Frustrating spins 1/2 on a 10-site fragment of the face-centred cubic lattice

All 10 sites have spin s = 1/2. H = Σ J Sᵢ·Sⱼ over 18 bonds:
J = 4 on 8–10, 9–10
J = 1 on 1–3, 1–4, 2–3, 2–4, 2–5, 2–6, 5–8, 5–9, 7–8, 7–9
J = x on 1–2, 3–6, 4–6, 5–7, 5–10, 6–10
As x rises from 0, bound the first point x* at which the ground state's total spin changes.

Bounds are rounded outwards (lower ones down, upper ones up), and the intercepts and slopes of the states' lines are rounded up. Percentages come from the printed bounds.

Write H = A + xB. For x ≤ 0, Lieb–Mattis applies to the sublattices {1,2,8,9} and {3…7,10}, of spins 4×1/2 = 2 and 6×1/2 = 3, so S = 1. Let E be the lowest energy with S = 1, and F that of the other 5 sectors. Certified diagonalization (<0.1 s) gives, at x = 0:
S | multiplets | energy ≥ | slope ⟨B⟩ ≤
0 | 42 | −7.465 | 0.890
1 | 90 | −7.737 | 1.097
2 | 75 | −6.468 | 1.075
3 | 35 | −4.628 | 0.801
4 | 9 | −1.954 | 1.006
The one sector left out has energy ≥ 4.499.

Split B into solvable pieces, with S(…) summing spins:
  S₆·S(3,4,10) ≥ −(1/2)×(3/2 + 1) = −1.25
  S₅·S(7,10) ≥ −(1/2)×(1 + 1) = −1
  S₁·S₂ ≥ −(1/2)×(1/2 + 1) = −0.75
So B ≥ −1.25 − 1 − 0.75 = −3. By Weyl, F ≥ −7.465 − 3x while E's state at x = 0 gives E ≤ −7.736 + 1.097x, so x* ≥ 0.271/4.097 ≥ 0.0661.

E and F are concave, so they lie above their chords and below their states' lines ⟨A⟩ + x⟨B⟩. The spin holds while one of E's lines is under F's chords, and has changed once one of F's lines is under E's chords. A coarse scan first finds the spin changed at x = 0.5, so start there.
x = 0.5: E ≥ −7.279 with line −7.592 + 0.628x, and F ≥ −7.389 (S = 0) with line −7.104 − 0.567x.
  −7.736 + 1.097x minus F's chord is −0.271 at 0 and 0.2015 at 0.5, so x* ≥ 0.5×0.271/0.4725 ≥ 0.28.
  −7.104 − 0.567x minus E's chord is 0.633 at 0 and −0.1085 at 0.5, so x* ≤ 0.5×0.633/0.7415 ≤ 0.43.
x = 0.35: E ≥ −7.39 with line −7.685 + 0.845x, and F ≥ −7.321 (S = 0) with line −7.22 − 0.285x.
  [0, 0.35] is safe: at worst, at 0.35, −7.389 < −7.321.
  −7.685 + 0.845x minus F's chord is −0.06825 at 0.35 and 0.1265 at 0.5, so x* ≥ 0.35 + 0.15×0.06825/0.19475 ≥ 0.402.
  −7.104 − 0.567x minus E's chord is 0.08755 at 0.35 and −0.1085 at 0.5, so x* ≤ 0.35 + 0.15×0.08755/0.19605 ≤ 0.417.
x = 0.42: E ≥ −7.3339 with line −7.651 + 0.7554x, and F ≥ −7.347 (S = 0) with line −7.1576 − 0.4508x.
  −7.651 + 0.7554x minus F's chord is −0.06561 at 0.35 and 0.013268 at 0.42, so x* ≥ 0.35 + 0.07×0.06561/0.078878 ≥ 0.4082.
  −7.1576 − 0.4508x minus E's chord is 0.07462 at 0.35 and −0.013036 at 0.42, so x* ≤ 0.35 + 0.07×0.07462/0.087656 ≤ 0.4096.
x = 0.409: E ≥ −7.3423 with line −7.6574 + 0.7707x, and F ≥ −7.3422 (S = 0) with line −7.1662 − 0.43x.
  −7.6574 + 0.7707x minus F's chord is −0.066655 at 0.35 and 0.0000163 at 0.409, so x* ≥ 0.35 + 0.059×0.066655/0.0666713 ≥ 0.4089.
  −7.1662 − 0.43x minus E's chord is 0.00023 at 0.409 and −0.0129 at 0.42, so x* ≤ 0.409 + 0.011×0.00023/0.01313 ≤ 0.4092.

So 0.4089 ≤ x* ≤ 0.4092. The width is 0.073% of the lower end, and Weyl's bound reached 16% of that end. To first order in x, S = 0 would cross at (−7.465 + 7.737)/(1.097 − 0.89) ≈ 1.31. Classical spins start to cant near 0.227. Further diagonalization finds a ground state with S = 0 at x = 0.411, 0.5, 1, 1.5, 2, 3, 5 and 10.